Diamagnetism and the Landau bound combined

(a) A particle in the plane has H = Π² + V, where Π = p − A and ħ = 2m = 1. The field curl A is B = 9r/2, and V = r²/2 − 1/r. Enclose its lowest energy E₀ over all angular momenta.
(b) As in (a), with V = r² − 1/r.

Bounds are rounded outwards (lower ones down, upper ones up). Gaps and percentages come from the rounded numbers as printed.

(a) As [Π₁, Π₂] = iB, Π² − B is a square. By the diamagnetic inequality also Π² ≥ div W − W² for any radial field W, with div W = W′ + W/r. Mixing them in shares θ and 1 − θ gives H ≥ U = V + θB + (1 − θ)(div W − W²).

θ = 0 with W = r/3 + 1 has
  U = r²/2 − 1/r + (−r²/9 − 2r/3 − 1/3 + 1/r) = 7r²/18 − 2r/3 − 1/3
  U + 5/8 = 7r²/18 − 2r/3 + 7/24 = (7/18)(r − 6/7)² + 1/168 ≥ 0
so E₀ ≥ −5/8 > −0.63.

θ = 1/4 with W = 2r/3 + 4/3 has
  U = r²/2 − 1/r + (1/4)(9r/2) + (3/4)(−4r²/9 − 16r/9 − 4/9 + 4/(3r)) = r²/6 − 5r/24 − 1/3
  U + 2/5 = r²/6 − 5r/24 + 1/15 = (1/6)(r − 5/8)² + 1/640 ≥ 0
so E₀ ≥ −2/5 = −0.4.

Upper bound. Take A azimuthal, of size 3r²/2. Radial states see the potential 9r⁴/4 + r²/2 − 1/r. The state ψ = e^(−a²r²/2) has ⟨rⁿ⁺²⟩/⟨rⁿ⟩ = (n + 2)/(2a²) and ⟨r⟩ = √π/(2a), and kinetic energy a². So ⟨H⟩ = a² + 9/(2a⁴) + 1/(2a²) − √π·a, which has a minimum near a = 1.68, and a = 5/3 gives E₀ ≤ 25/9 + 729/1250 + 9/50 − 5√π/3 < 0.59.

So −0.40 ≤ E₀ ≤ 0.59, a gap of 28% of ⟨Π²⟩ (3.58). Numerically (uncertified) E₀ ≈ 0.464. On the same scale the lower bounds −0.63 and −0.40 miss it by 31% and 24%, and the upper by 3.5%.

(b) θ = 0 with W = r/2 + 1 has
  U = r² − 1/r + (−r²/4 − r + 1/r) = 3r²/4 − r
  U + 1/3 = 3r²/4 − r + 1/3 = (3/4)(r − 2/3)² ≥ 0
so E₀ ≥ −1/3 > −0.34.

θ = 1/4 with W = 3r/4 + 4/3 has
  U = r² − 1/r + (1/4)(9r/2) + (3/4)(−9r²/16 − 2r − 5/18 + 4/(3r)) = 37r²/64 − 3r/8 − 5/24
  U + 13/48 = 37r²/64 − 3r/8 + 1/16 = (9/16)(r − 1/3)² + r²/64 ≥ 0
so E₀ ≥ −13/48 > −0.28.

Upper bound. Take A azimuthal, of size 3r²/2. Radial states see the potential 9r⁴/4 + r² − 1/r. The state ψ = e^(−a²r²/2) has ⟨rⁿ⁺²⟩/⟨rⁿ⟩ = (n + 2)/(2a²) and ⟨r⟩ = √π/(2a), and kinetic energy a². So ⟨H⟩ = a² + 9/(2a⁴) + 1/a² − √π·a, which has a minimum near a = 1.71, and a = 5/3 gives E₀ ≤ 25/9 + 729/1250 + 9/25 − 5√π/3 < 0.77.

So −0.28 ≤ E₀ ≤ 0.77, a gap of 29% of ⟨Π²⟩ (3.65). Numerically (uncertified) E₀ ≈ 0.636. On the same scale the lower bounds −0.34 and −0.28 miss it by 27% and 25%, and the upper by 3.7%.